A lower bound from an effective Hamiltonian: 6 electrons in 6 orbitals of MnClH₃⁻

MnClH₃⁻, tetrahedral at the metal. Bond lengths in Å: Mn–H3, Mn–H4, Mn–H5 1.67. We keep 6 electrons in 6 delocalized RHF/def2-SVP orbitals, named by their main parts, and freeze the other 40. Filled in the mean field: 1 = σ(Mn–H3) + σ(Mn–H4) + σ(Mn–H5), 2 = σ(Mn–H3) − σ(Mn–H4) + σ(Mn–H5), 3 = σ(Mn–H3) − σ(Mn–H5). Empty: 4 = d(Mn), 5 = σ*(Mn–H4), 6 = s(Mn).
H = Σ h_pq E_pq + ½ Σ (pq|rs) (E_pq E_rs − δ_qr E_ps), where E_pq = a†_p↑ a_q↑ + a†_p↓ a_q↓. It is defined by these rounded integrals, in millihartree, with h_pq = h_qp and (pq|rs) = (qp|rs) = (rs|pq). Any others are small, and are set to zero.
h11 = −1714, h22 = −1688, h33 = −1688, h44 = −1702, h55 = −1701, h66 = −1054, h16 = 38, h25 = 149, h34 = −149
(11|11) = 320, (11|22) = 327, (11|33) = 327, (11|44) = 339, (11|55) = 339, (11|66) = 290, (22|22) = 392, (22|33) = 286, (22|44) = 360, (22|55) = 387, (22|66) = 298, (33|33) = 392, (33|44) = 387, (33|55) = 359, (33|66) = 298, (44|44) = 719, (44|55) = 664, (44|66) = 328, (55|55) = 719, (55|66) = 328, (66|66) = 286
(12|12) = 104, (13|13) = 104, (14|14) = 19, (15|15) = 19, (16|16) = 36, (23|23) = 54, (24|24) = 12, (25|25) = 74, (26|26) = 39, (34|34) = 74, (35|35) = 12, (36|36) = 39, (45|45) = 28, (46|46) = 17, (56|56) = 17
(11|16) = −25, (11|25) = −11, (11|34) = 11, (22|12) = −74, (22|15) = −26, (22|16) = −29, (22|25) = −4, (22|26) = 38, (22|34) = 36, (22|56) = 21, (33|12) = 74, (33|15) = 26, (33|16) = −29, (33|25) = −36, (33|26) = −38, (33|34) = 4, (33|56) = −21, (44|12) = 15, (44|15) = 4, (44|16) = 23, (44|25) = −145, (44|26) = −9, (44|34) = 155, (44|56) = −6, (55|12) = −15, (55|15) = −3, (55|16) = 23, (55|25) = −155, (55|26) = 9, (55|34) = 144, (55|56) = 6, (66|16) = −19, (66|25) = −14, (66|34) = 14
(12|15) = 36, (12|25) = −24, (12|26) = −51, (12|34) = −24, (12|56) = −29, (13|14) = −36, (13|23) = 74, (13|24) = −24, (13|35) = 24, (13|36) = −51, (13|45) = −15, (13|46) = 29, (14|23) = −26, (14|24) = 10, (14|35) = −10, (14|36) = 22, (14|45) = 4, (14|46) = −8, (15|25) = −10, (15|26) = −22, (15|34) = −10, (15|56) = −8, (16|25) = −28, (16|34) = 28, (23|24) = −16, (23|35) = 16, (23|36) = −38, (23|45) = −14, (23|46) = 21, (24|35) = −11, (24|36) = 16, (24|45) = −5, (24|46) = −9, (25|26) = 16, (25|34) = −52, (25|56) = 9, (26|34) = 16, (26|56) = 20, (34|56) = 9, (35|36) = −16, (35|45) = 5, (35|46) = 9, (36|45) = 9, (36|46) = −20, (45|46) = −6

The aim is a lower bound on the lowest singlet level of one symmetry from a small matrix. The search is for the few configurations that have to be treated exactly. The exact low levels and their states were computed first, by diagonalization. No proof relies on them, but they were used to pose the problem, and help to choose the symmetry, where to start, which bounds to try or keep and when to stop. A ket such as |2u20d0⟩ is the normalized, spin-adapted configuration with those occupations n1, n2, …, where u and d are single electrons that raise and lower the running spin by ½ (Condon–Shortley phases, creators in orbital order). Numbers are shown rounded, so 0.00 need not be exactly zero, and bounds are rounded outwards. Any number whose inputs aren't all shown comes from unrounded values, and a list of the lowest or largest may stop within a tie.

Setting up
Every term of H conserves the parity of n3 + n4. E₁ ≤ E₂ ≤ … are the levels of H on the 95 singlet configurations of 6 electrons with n3 + n4 even.
Measure energies from ⟨222000|H|222000⟩ = 2h11 + 2h22 + 2h33 + (11|11) + (22|22) + (33|33) + 4(11|22) + 4(11|33) + 4(22|33) − 2(12|12) − 2(13|13) − 2(23|23) = −2·1714 − 2·1688 − 2·1688 + 320 + 392 + 392 + 4·327 + 4·327 + 4·286 − 2·104 − 2·104 − 2·54 = −5840. The mean field of |222000⟩, F_pq = h_pq + Σ_r n_r [(pq|rr) − ½(pr|rq)], has F11 = −294, F22 = −228, F33 = −228, F44 = 365, F55 = 364 and F66 = 604, with the rest at most 1 in size.
The lowest diagonal energies:
  |222000⟩ at 0
  ⟨2u20d0|H|2u20d0⟩ = F55 − F22 − (22|55) + 2(25|25) = 364 + 228 − 387 + 2·74 = 353
  ⟨22ud00|H|22ud00⟩ = F44 − F33 − (33|44) + 2(34|34) = 365 + 228 − 387 + 2·74 = 354
  ⟨u220d0|H|u220d0⟩ = F55 − F11 − (11|55) + 2(15|15) = 364 + 294 − 339 + 2·19 = 357
  |2u200d⟩ at 612, |u2200d⟩ at 680

Round 1
Gershgorin's theorem, with positive weights w, comes from a square (w_g c_f ± w_f c_g)² in the amplitudes of each two coupled configurations. Outside a chosen model space, it puts H above the diagonal matrix G_f = H_ff − R_f/w_f, with R_f = Σ |H_fg| w_g over the others outside. If the model space has m configurations, then by min-max level m + 1 is at least the lowest row G_f.
Take |222000⟩ as the model space. To reach a target t, start at w = 1 and keep raising each weight to the first whole number above R_f/(H_ff − t).
Take the target t = 0.2 H_ff − 570, the best for the fold below of ten that were tried, each raised by bisection as far as limited weights allow. 27 rows fall short, the worst needing 1366/852 = 1.6 for |2u20d0⟩, 1298/853 = 1.5 for |22ud00⟩ and 2082/1224 = 1.7 for |2uudd0⟩. The weights settle at 34 for |2uudd0⟩; 31 for |2u20d0⟩; 30 for |22ud00⟩; 27 for |2udud0⟩; 25 for |20ud20⟩ and |2u02d0⟩; 3 to 22 for 88 more. For example:
  |2uudd0⟩: 818 − (320·25 to |20ud20⟩ + 318·25 to |2u02d0⟩ + 25287 to 40 others)/34 = −395
Let i and j run over a model space, and on the span of the other configurations let H be at least a diagonal matrix with entries b_f > e. Completing the square in their amplitudes folds them into the effective Hamiltonian M_ij = H_ij − Σ_f H_if H_fj/(b_f − e) (Löwdin's partitioning). As H − e has no more negative eigenvalues than M − e, and M falls as e rises, level k is at least the lesser of e and M's k-th eigenvalue.
Fold into |222000⟩, with b_f = 0.2 H_ff − 570 and e = −503. This e is a round value near the best one, which was found numerically. The largest terms:
  |220200⟩: coupling 74; H_ff = 897, b_f − e = 112
  |2uudd0⟩: coupling −71; H_ff = 818, b_f − e = 97
  |2udud0⟩: coupling 63; H_ff = 810, b_f − e = 95
  |202020⟩: coupling 74; H_ff = 895, b_f − e = 112
Then:
  M11 = 0 − 71²/97 − 74²/112 − 74²/112 − … = −286.3
So E₁ ≥ −503.
A configuration with the coupling v to M's eigenvector costs the bound v²/(b_f − e), against a second-order estimate of v²/(H_ff − e). Moving it into the model space should save about the difference, but moving in a low configuration may instead raise every b_f.
Candidates:
  |22ud00⟩: H_ff = 354, v = 1.4, cost 0.53, estimate 0.002
  |220200⟩: H_ff = 897, v = 74, cost 49, estimate 3.9
  |2u20d0⟩: H_ff = 353, v = −1.4, cost 0.56, estimate 0.002
  |2uudd0⟩: H_ff = 818, v = −71, cost 52, estimate 3.8
  |202020⟩: H_ff = 895, v = 74, cost 49, estimate 3.9
Moving in each pair, with a new scan of the targets for each:
  |22ud00⟩ and |220200⟩, with t = 0.2 H_ff − 490: E₁ ≥ −444
  |22ud00⟩ and |2u20d0⟩, with t = 0.2 H_ff − 460: E₁ ≥ −469
  |22ud00⟩ and |2uudd0⟩, with t = 0.2 H_ff − 430: E₁ ≥ −458
  |22ud00⟩ and |202020⟩, with t = −380: E₁ ≥ −495
  |220200⟩ and |2u20d0⟩, with t = −370: E₁ ≥ −470
  |220200⟩ and |2uudd0⟩, with t = −370: E₁ ≥ −458
  |220200⟩ and |202020⟩, with t = −380: E₁ ≥ −446
  |2u20d0⟩ and |2uudd0⟩, with t = 0.2 H_ff − 420: E₁ ≥ −450
  |2u20d0⟩ and |202020⟩, with t = −390: E₁ ≥ −422
  |2uudd0⟩ and |202020⟩, with t = −360: E₁ ≥ −450

Round 2
Take |222000⟩, |2u20d0⟩ and |202020⟩ as the model space.
Take the target t = −390. 19 rows fall short, the worst needing 1208/744 = 1.6 for |22ud00⟩, 1130/747 = 1.5 for |u220d0⟩ and 1884/1208 = 1.6 for |2uudd0⟩. The weights settle at 8 for |22ud00⟩ and |2uudd0⟩; 7 for |2udud0⟩; 6 for |u220d0⟩, |u2udd0⟩, |220200⟩ and |2u02d0⟩; 2 to 5 for 81 more; 1 elsewhere. For example:
  |22ud00⟩: 354 − (215·6 to |220200⟩ + 109·8 to |2uudd0⟩ + 3729 to 28 others)/8 = −382
Fold into |222000⟩, |2u20d0⟩ and |202020⟩, with b_f = G_f and e = −422. The largest terms:
  |22ud00⟩: couplings 1.4, −90, 0; H_ff = 354, b_f − e = 40
  |2uudd0⟩: couplings −71, 108, −90; H_ff = 818, b_f − e = 130
  |2udud0⟩: couplings 63, −92, 24; H_ff = 810, b_f − e = 177
  |20ud20⟩: couplings 0, −93, 277; H_ff = 1653, b_f − e = 116
  |u0202d⟩: couplings 0, −34, 85; H_ff = 1548, b_f − e = 70
Then:
  M11 = 0 − 74²/75 − 71²/130 − 50²/107 − … = −207.1
  M22 = 353 − 90²/40 − 108²/130 − 93²/116 − … = −246.4
  M33 = 895 − 277²/116 − 85²/70 − 90²/130 − … = −117.1
  M23 = −215.0 + 93·277/116 + 108·90/130 + 34·85/70 + … = 175.8
  M12 = −1.4 + 71·108/130 + 63·92/177 + 23·38/76 + … = 123.5
M's lower triangle:
  |222000⟩: −207.1
  |2u20d0⟩: 123.5, −246.4
  |202020⟩: 8.3, 175.8, −117.1
Its eigenvalues are −416.7, −187.1 and 33.2. So E₁ ≥ −422.
The eigenvector for E₁ is (−0.44, 0.78, −0.45). Candidates:
  |22ud00⟩: H_ff = 354, v = −71, cost 126, estimate 6.5
  |2uudd0⟩: H_ff = 818, v = 155, cost 186, estimate 19
  |20ud20⟩: H_ff = 1653, v = −196, cost 331, estimate 18.5
Moving in each pair, with a new scan of the targets for each:
  |22ud00⟩ and |2uudd0⟩, with t = 0.2 H_ff − 370: E₁ ≥ −376
  |22ud00⟩ and |20ud20⟩, with t = 0.2 H_ff − 380: E₁ ≥ −410
  |2uudd0⟩ and |20ud20⟩, with t = −290: E₁ ≥ −350

Round 3
Take |222000⟩, |2u20d0⟩, |202020⟩, |2uudd0⟩ and |20ud20⟩ as the model space.
Take the target t = −290. 21 rows fall short, the worst needing 1025/644 = 1.6 for |22ud00⟩, 1130/647 = 1.7 for |u220d0⟩ and 1803/1162 = 1.6 for |u2udd0⟩. The weights settle at 7 for |22ud00⟩ and |u220d0⟩; 6 for |u2udd0⟩; 5 for |2udud0⟩, |220200⟩, |u2ud0d⟩ and |u2dud0⟩; 2 to 4 for 80 more; 1 elsewhere. For example:
  |22ud00⟩: 354 − (215·5 to |220200⟩ + 93·5 to |2udud0⟩ + 2633 to 26 others)/7 = −242
Fold into |222000⟩, |2u20d0⟩, |202020⟩, |2uudd0⟩ and |20ud20⟩, with b_f = G_f and e = −350. The largest terms:
  |22ud00⟩: couplings 1.4, −90, 0, −109, 74; H_ff = 354, b_f − e = 108
  |220200⟩: couplings 74, 0, 0, −90, 0; H_ff = 897, b_f − e = 88
  |2udud0⟩: couplings 63, −92, 24, −107, 155; H_ff = 810, b_f − e = 101
  |2u02d0⟩: couplings 0, 74, 0, 318, −90; H_ff = 1654, b_f − e = 298
  |200220⟩: couplings 0, 0, 74, −71, 491; H_ff = 2600, b_f − e = 626
  |u0ud2d⟩: couplings 0, 0, 10, −31, 85; H_ff = 2235, b_f − e = 101
Then:
  M11 = 0 − 74²/88 − 63²/101 − 50²/94 − … = −182.1
  M22 = 353 − 92²/101 − 90²/108 − 47²/111 − … = 61.7
  M33 = 895 − 76²/111 − 104²/262 − 34²/63 − … = 694.7
  M44 = 818 − 318²/298 − 107²/101 − 109²/108 − … = −34.6
  M45 = −319.7 + 107·155/101 + 318·90/298 + 109·74/108 + … = 104.7
M's lower triangle:
  |222000⟩: −182.1
  |2u20d0⟩: 85.2, 61.7
  |202020⟩: 41.2, −135.7, 694.7
  |2uudd0⟩: 76.0, −184.9, −63.0, −34.6
  |20ud20⟩: −93.1, 120.3, 180.3, 104.7, 748.2
Its eigenvalues are −346.0, −75.9, 194.0, 608.8 and 907.0. So E₁ ≥ −350.

A trial state for E₁
Let ψ be the normalized lowest state in a trial space of selected configurations, with the mean μ (an upper bound), the residual r = (H − μ)ψ and the variance σ² = |r|². Select |222000⟩, |2u20d0⟩, |202020⟩, |2uudd0⟩ and |20ud20⟩. Then μ = −14.0 and σ² = 22300. Here ψ = 0.99|222000⟩ − 0.10|202020⟩ + 0.09|2uudd0⟩ − 0.07|2u20d0⟩ + 0.03|20ud20⟩.

Result
So E₁ lies in [−350, −14], a window of 336. Diagonalization gives E₁ = −38.6 and E₂ = 175 (computed).

A second case: 7 electrons in a doublet, with the same Hamiltonian

The aim is a lower bound on the lowest doublet level of one symmetry from a small matrix. The search is for the few configurations that have to be treated exactly. Again the exact levels and states were used to pose the problem, and help to choose the symmetry, where to start, which bounds to try or keep and when to stop.

Setting up
Every term of H conserves the parity of n3 + n4. E₁ ≤ E₂ ≤ … are the levels of H on the 108 doublet configurations of 7 electrons with n3 + n4 even.
Measure energies from ⟨2220u0|H|2220u0⟩ = −5476. The mean field of |2220u0⟩ has F11 = 35.5, F22 = 122, F33 = 125, F44 = 1015, F55 = 723.5, F66 = 923.5, F12 = −10, F16 = 26, F25 = −78.5 and F34 = 142.5, with the rest at most 4.5 in size.
The lowest diagonal energies:
  |2220u0⟩ at 0
  ⟨22200u|H|22200u⟩ = F66 − F55 + ½(55|55) − (55|66) + ½(56|56) = 923.5 − 723.5 + ½·719 − 328 + ½·17 = 240 (σ* → s(Mn))
  ⟨2u20ud|H|2u20ud⟩ = F66 − F22 − (22|66) − ½(25|25) + 1.5(26|26) + (56|56) = 923.5 − 122 − 298 − ½·74 + 1.5·39 + 17 = 542
  |22uud0⟩ at 543

Round 1
Take |2220u0⟩ as the model space.
Take the target t = −380, the best for the fold below of ten that were tried, each raised by bisection as far as limited weights allow. 29 rows fall short, the worst needing 1438/1014 = 1.4 for |2u20du⟩, 1719/1031 = 1.7 for |22udu0⟩ and 2239/1520 = 1.5 for |2uuddu⟩. The weights settle at 8 for |22udu0⟩; 7 for |2u2020⟩, |2u20du⟩, |22ud0u⟩ and |2uuddu⟩; 2 to 6 for 101 more; 1 elsewhere. For example:
  |22udu0⟩: 651 − (415·5 to |2202u0⟩ + 211·6 to |2uud20⟩ + 4874 to 43 others)/8 = −376
Fold into |2220u0⟩, with b_f = G_f and e = −507. This e is a round value near the best one, which was found numerically. The largest terms:
  |22udu0⟩: coupling 202; H_ff = 651, b_f − e = 131
  |2202u0⟩: coupling 74; H_ff = 1491, b_f − e = 237
  |2u2020⟩: coupling 156; H_ff = 611, b_f − e = 232
  |2udu20⟩: coupling −45; H_ff = 1434, b_f − e = 139
Then:
  M11 = 0 − 202²/131 − 156²/232 − 74²/237 − … = −509.45
So E₁ ≥ −509.5.
Candidates:
  |22udu0⟩: H_ff = 651, v = 202, cost 310, estimate 35
  |2202u0⟩: H_ff = 1491, v = 74, cost 23, estimate 2.7
  |2u2020⟩: H_ff = 611, v = 156, cost 105, estimate 22
  |2u20du⟩: H_ff = 634, v = 6.36, cost 0.31, estimate 0.0355
Moving in each pair, with a new scan of the targets for each:
  |22udu0⟩ and |2202u0⟩, with t = −350: E₁ ≥ −393
  |22udu0⟩ and |2u2020⟩, with t = −340: E₁ ≥ −375
  |22udu0⟩ and |2u20du⟩, with t = −280: E₁ ≥ −374
  |2202u0⟩ and |2u2020⟩, with t = 0.2 H_ff − 450: E₁ ≥ −509
  |2202u0⟩ and |2u20du⟩, with t = −290: E₁ ≥ −466
  |2u2020⟩ and |2u20du⟩, with t = 0.2 H_ff − 430: E₁ ≥ −426

Round 2
Take |2220u0⟩, |22udu0⟩ and |2u20du⟩ as the model space.
Take the target t = −280. 27 rows fall short, the worst needing 1223/891 = 1.4 for |2u2020⟩, 1276/915 = 1.4 for |22ud0u⟩ and 2097/1420 = 1.5 for |2uuddu⟩. The weights settle at 8 for |22200u⟩, |22uud0⟩, |22ud0u⟩ and |2uuddu⟩; 7 for |2u2020⟩, |u220du⟩ and |2ududu⟩; 2 to 6 for 98 more. For example:
  |22200u⟩: 240 − (71·8 to |2uuddu⟩ + 74·6 to |22020u⟩ + 2731 to 25 others)/8 = −228
Fold into |2220u0⟩, |22udu0⟩ and |2u20du⟩, with b_f = G_f and e = −374. The largest terms:
  |2202u0⟩: couplings 74, 415, 0; H_ff = 1491, b_f − e = 345
  |2u2020⟩: couplings 156, 64, 22; H_ff = 611, b_f − e = 103
  |2uud20⟩: couplings 50, 211, −7.8; H_ff = 1412, b_f − e = 280
  |2uuddu⟩: couplings 0, 5.5, 137; H_ff = 1140, b_f − e = 120
  |20202u⟩: couplings −16, 0, −249; H_ff = 1217, b_f − e = 205
Then:
  M11 = 0 − 156²/103 − 74²/345 − 43²/183 − … = −324.5
  M22 = 651 − 415²/345 − 211²/280 − 143²/310 − … = −226.2
  M33 = 634 − 249²/205 − 137²/120 − 90²/118 − … = −86.8
  M12 = 201.5 − 156·64/103 − 74·415/345 − 50·211/280 + … = −81.2
  M13 = 6.4 − 156·22/103 − 16·249/205 + 16·109/182 + … = −31.4
M's lower triangle:
  |2220u0⟩: −324.5
  |22udu0⟩: −81.2, −226.2
  |2u20du⟩: −31.4, −2.0, −86.8
Its eigenvalues are −373.1, −182.3 and −82.1. So E₁ ≥ −374.
The eigenvector for E₁ is (0.87, 0.48, 0.10). Candidates:
  |22200u⟩: H_ff = 240, v = −0.42, cost 0.001, estimate 0.000
  |22ud0u⟩: H_ff = 635, v = 1.5, cost 0.019, estimate 0.002
  |2202u0⟩: H_ff = 1491, v = 265, cost 203, estimate 38
  |2u2020⟩: H_ff = 611, v = 169, cost 277, estimate 29
  |2uud20⟩: H_ff = 1412, v = 145, cost 75, estimate 12
Moving in each pair, with a new scan of the targets for each:
  |22200u⟩ and |22ud0u⟩, with t = −200: E₁ ≥ −363
  |22200u⟩ and |2202u0⟩, with t = −230: E₁ ≥ −353
  |22200u⟩ and |2u2020⟩, with t = 0.2 H_ff − 380: E₁ ≥ −384
  |22200u⟩ and |2uud20⟩, with t = −240: E₁ ≥ −356
  |22ud0u⟩ and |2202u0⟩, with t = −220: E₁ ≥ −312
  |22ud0u⟩ and |2u2020⟩, with t = −200: E₁ ≥ −354
  |22ud0u⟩ and |2uud20⟩, with t = −210: E₁ ≥ −294
  |2202u0⟩ and |2u2020⟩, with t = 0.2 H_ff − 380: E₁ ≥ −337
  |2202u0⟩ and |2uud20⟩, with t = −240: E₁ ≥ −360
  |2u2020⟩ and |2uud20⟩, with t = 0.2 H_ff − 380: E₁ ≥ −338

Round 3
Take |2220u0⟩, |22udu0⟩, |2u20du⟩, |22ud0u⟩ and |2uud20⟩ as the model space.
Take the target t = −210. 25 rows fall short, the worst needing 646/450 = 1.4 for |22200u⟩, 1219/869.5 = 1.4 for |u220ud⟩ and 1958/1350 = 1.5 for |2uuddu⟩. The weights settle at 8 for |22200u⟩; 7 for |2u20ud⟩, |22uud0⟩, |22uu0d⟩, |u220du⟩, |u220ud⟩ and |2uuddu⟩; 2 to 6 for 96 more. For example:
  |22200u⟩: 240 − (71·7 to |2uuddu⟩ + 63·6 to |2ududu⟩ + 2502 to 24 others)/8 = −182
Fold into |2220u0⟩, |22udu0⟩, |2u20du⟩, |22ud0u⟩ and |2uud20⟩, with b_f = G_f and e = −294. The largest terms:
  |2202u0⟩: couplings 74, 415, 0, 6.4, 64; H_ff = 1491, b_f − e = 475
  |22020u⟩: couplings 0, 6.4, 0, 249, 0; H_ff = 1219, b_f − e = 247
  |2u2020⟩: couplings 156, 64, 22, 0, 284; H_ff = 611, b_f − e = 209
  |2uuddu⟩: couplings 0, 5.5, 137, −138, 0; H_ff = 1140, b_f − e = 111
  |2u0220⟩: couplings 0, 66, 0, 0, 489; H_ff = 2506, b_f − e = 640
  |20202u⟩: couplings −16, 0, −249, 0, 20; H_ff = 1217, b_f − e = 234
Then:
  M11 = 0 − 156²/209 − 39²/95 − 45²/149 − … = −216.4
  M22 = 651 − 415²/475 − 143²/149 − 47²/114 − … = −7.2
  M33 = 634 − 249²/234 − 137²/111 − 109²/147 − … = −43.7
  M44 = 635 − 249²/247 − 138²/111 − 110²/147 − … = −30.2
  M34 = −90 + 137·138/111 + 109·110/147 + 74·93/181 + … = 253.9
M's lower triangle:
  |2220u0⟩: −216.35
  |22udu0⟩: 6.4, −7.2
  |2u20du⟩: −14.6, −2.8, −43.7
  |22ud0u⟩: −13.4, −12.3, 253.9, −30.2
  |2uud20⟩: −191.1, −89.1, −6.7, 12.5, 299.84
Its eigenvalues are −293.3, −279.8, −24.8, 217.0 and 383.4. So E₁ ≥ −294.

A trial state for E₁
Select |2220u0⟩, |22udu0⟩, |2u20du⟩, |22ud0u⟩ and |2uud20⟩. Then μ = −57.5 and σ² = 29400. Here ψ = 0.96|2220u0⟩ − 0.28|22udu0⟩ − 0.01|2u20du⟩ + 0.01|2uud20⟩ − 0.01|22ud0u⟩.

Result
So E₁ lies in [−294, −57.5], a window of 236.5. Diagonalization gives E₁ = −93.1 and E₂ = 209 (computed).